Casimir bounds for Mn₇ as a gyroelongated triangular pyramid

All 7 sites are Mn³⁺ (s = 2). H = Σ J Sᵢ·Sⱼ over 15 bonds (model values, cm⁻¹):
J = 12 on 1–4, 1–7, 2–6, 2–7, 3–4, 3–6, 3–7
J = 4 on 1–2, 1–3, 1–5, 2–3, 2–5, 4–5, 4–6, 5–6
Bound E₀, the lowest of its 78,125 energies, by splitting H into solvable pieces.

Bounds are rounded outwards (lower ones down, upper ones up). Gaps, the slack and its shares come from the printed numbers.

If H is a sum of pieces, E₀ is at least the sum of their lowest eigenvalues. S(A) sums the spins on the sites A, so S(A)² = Σ s(s+1) + 2Σ Sᵢ·Sⱼ. Two such spins of sizes a and b, coupled to c (written a ⊗ b → c), have S(A)·S(B) = [c(c+1) − a(a+1) − b(b+1)]/2. Images are under (1 2)(4 6).

Minimizing each bond, E₀ ≥ −8×4×2×(2 + 1) − 7×12×2×(2 + 1) = −696. That would need S₁·S(2,3,4,5,7) = −5×6 = −30, below its minimum −22.

A star is a site with some of its neighbours. A linear program shares the couplings among stars:
  4 S₁·S(3,4,5,7) ≥ −4×2×(8 + 1) = −72; likewise S₂·S(3,5,6,7)
  2 S₁·S(2,4,7) ≥ −2×2×(6 + 1) = −28; likewise S₂·S(1,6,7)
  6 S₃·S(4,6,7) ≥ −6×2×(6 + 1) = −84
  4 S₄·S(1,3,5) ≥ −4×2×(6 + 1) = −56; likewise S₆·S(2,3,5)
  2 S₄·S(1,3,6) ≥ −2×2×(6 + 1) = −28; likewise S₆·S(2,3,4)
  6 S₇·S(1,2,3) ≥ −6×2×(6 + 1) = −84
Pairs in several pieces get their full J: 2×2 = 4 on 1–2, 4–6; 2×4 + 2×2 = 12 on 1–4; 6 + 4 + 2 = 12 on 1–7, 3–4; 2×6 = 12 on 3–7 (and pairs equivalent by symmetry). So E₀ ≥ −2×72 − 2×28 − 84 − 2×56 − 2×28 − 84 = −536. No weights do better: ⟨Sᵢ·Sⱼ⟩ = −4 on 1–2, 1–3, 1–5, 2–3, 2–5, 3–7, 4–5, 4–6, 5–6; −5 on 1–4, 1–7, 2–6, 2–7, 3–4, 3–6 obeys all such inequalities at this energy. But it makes S(1,2,3,7)² = 24 + 2×(−4×4 − 2×5) = −28, below its minimum 0.

Adding triangles and tetrahedra:
  2 S(1,2,3,7)² ≥ 0
  8 S₃·S(4,6,7) ≥ −8×2×(6 + 1) = −112
  8 S₁·S(4,7) ≥ −8×2×(4 + 1) = −80; likewise S₂·S(6,7)
  2 S(1,4,5)² ≥ 0; likewise S(2,5,6)²
  2 S(3,4,6)² ≥ 0
Pairs in several pieces get their full J: 8 + 4 = 12 on 1–4, 1–7, 3–4, 3–7 (and pairs equivalent by symmetry). Subtract the squares' s(s+1) terms, 26×6 = 156. So E₀ ≥ −112 − 2×80 − 156 = −428. Bicliques such as S(1,6)·S(2,3,4,5) gain nothing.

S(A)², S(B)² and S(A)·S(B) commute, so mixed pieces are solvable too, bonded or not:
  (8/3) S₅·S(1,2,3,4,6,7) + 3 S(1,2,3,4,6,7)² is least at 2 ⊗ 1 → 1: (8/3)×(−3) + 3×2 = −2
  −2 S₁·S(2,3,6) + S(2,3,6)² is least at 2 ⊗ 2 → 4: −2×4 + 6 = −2 [2 images]
  −(8/3) S₃·S(1,2,5) + (2/3) S(1,2,5)² is least at 2 ⊗ 4 → 6: −(8/3)×8 + (2/3)×20 = −8
  4 S₃·S(4,6,7) + (11/15) S(4,6,7)² is least at 2 ⊗ 5 → 3: 4×(−12) + (11/15)×30 = −26
  −4 S₄·S(2,6,7) + 2 S(2,6,7)² is least at 2 ⊗ 2 → 4: −4×4 + 2×6 = −4 [2 images]
  2 S₇·S(1,2,3) + (1/3) S(1,2,3)² is least at 2 ⊗ 6 → 4: 2×(−14) + (1/3)×42 = −14
  −(8/3) S₇·S(4,5,6) + (2/3) S(4,5,6)² is least at 2 ⊗ 4 → 6: −(8/3)×8 + (2/3)×20 = −8
  −(24/5) S₇·S(4,6) + (8/5) S(4,6)² is least at 2 ⊗ 3 → 5: −(24/5)×6 + (8/5)×12 = −48/5
Pairs in several pieces get their full J: 6 + 4/3 + 2/3 − 2×2 = 4 on 1–2; 6 + 2 + 2/3 − 2 − 8/3 = 4 on 1–3; 6 + 4 + 2 = 12 on 1–4, 1–7, 3–4, 3–7; 8/3 + 4/3 = 4 on 1–5, 4–5; 6 − 2 − 4 = 0 on 1–6; 8/3 − 8/3 = 0 on 3–5, 5–7; 6 + 16/5 + 22/15 + 4/3 − 2×4 = 4 on 4–6; 6 + 4 + 22/15 − 8/3 − 4 − 24/5 = 0 on 4–7 (and pairs equivalent by symmetry). Subtract the squares' s(s+1) terms, (232/5)×6 = 1392/5. So E₀ ≥ −2 − 2×2 − 8 − 26 − 2×4 − 14 − 8 − 48/5 − 1392/5 = −358.

Any state's mean energy bounds E₀ from above. A collinear state with 4, 6, 7 down frustrates 1–2, 1–3, 1–5, 2–3, 2–5, 4–6 and gives −7×48 − 2×16 + 6×16 = −272. In a coupled state Sᵢ acts as gᵢS(A) (projection theorem), with g = 1 at first. Joining A to B adds the energy K times the product S(A)·S(B), where K = Σ J gᵢgⱼ over the bonds between them:
  Align S(1,3) to 4: g = 1/2, inner bonds 4×4 = 16.
  Align S(6,7) to 4: g = 1/2.
  S₂ with S(6,7), 2 ⊗ 4 → 2: product (6 − 6 − 20)/2 = −10, K = 2×12×(1/2) = 12, energy −120; g scales by (6 − 10)/6 = −2/3 and 5/3.
  S(2,6,7) with S₄, 2 ⊗ 2 → 4: product (20 − 6 − 6)/2 = 4, K = 4×(5/6) = 10/3, energy 40/3; g scales by 1/2 and 1/2.
  S(1,3) with S(2,4,6,7), 4 ⊗ 4 → 0: product (0 − 20 − 20)/2 = −20, K = 2×4×(−1/3)×(1/2) + 2×12×(1/2)×(1/2) + 3×12×(5/12)×(1/2) = 73/6, energy −730/3.
So E₀ ≤ 16 − 120 + 40/3 − 730/3 = −334, with S = 2 carried by S₅.

method | certified E₀ | relative gap to −345.79
15 bonds | ≥ −696.00 | 101%
+ 115 stars | ≥ −536.00 | 55%
+ 12 triangles and tetrahedra | ≥ −428.00 | 24%
+ 39 bicliques | ≥ −428.00 | 24%
10 pieces as above | ≥ −358.00 | 3.5%
best mixed pieces found (<0.1 s) | ≥ −356.88 | 3.2%
SDP, ⟨O†O⟩ ≥ 0 for O linear in the spins (13 moments, <0.1 s) | ≥ −415.99 | 20%
SDP, O quadratic (140 moments, <0.1 s) | ≥ −348.93 | 0.91%
collinear | ≤ −272.00 | 21%
coupled | ≤ −334.00 | 3.4%
diagonalization (blocks ≤ 1260, 2 s) | −345.80 to −345.79 | 0

Uncertified ⟨Sᵢ·Sⱼ⟩, averaged over images, in the ground state (coupled state in brackets): 3.10 (3.33) on 1–2, 3.50 (3.67) on 1–3, −4.84 (−5.00) on 1–4, −0.99 (0.00) on 1–5, −4.44 (−4.58) on 1–7, −4.49 (−4.58) on 3–4, −4.41 (−4.17) on 3–7, −0.93 (0.00) on 4–5, 3.10 (3.33) on 4–6. The last split's slack, −345.79 + 358 = 12.21, divides among its pieces by how far their means in that state (from unrounded correlations) exceed their minima:
piece | mean | minimum | share with images
−4.8 S₇·S(4,6) + 1.6 S(4,6)² | −5.67 | −9.6 | 32%
−4 S₄·S(2,6,7) + 2 S(2,6,7)² | −2.5 | −4 | 25%
−(8/3) S₇·S(4,5,6) + (2/3) S(4,5,6)² | −6.24 | −8 | 14%
−2 S₁·S(2,3,6) + S(2,3,6)² | −1.35 | −2 | 11%
−(8/3) S₃·S(1,2,5) + (2/3) S(1,2,5)² | −6.84 | −8 | 10%
4 S₃·S(4,6,7) + (11/15) S(4,6,7)² | −25.16 | −26 | 7%
2 S₇·S(1,2,3) + (1/3) S(1,2,3)² | −13.83 | −14 | 1%
(8/3) S₅·S(1,2,3,4,6,7) + 3 S(1,2,3,4,6,7)² | −1.950 | −2 | <0.5%

Diagonalization finds S = 1 for the ground state, not the coupled state's 2. It puts other total spins, led by 2, above −343.78, so at least 2.01 cm⁻¹ higher.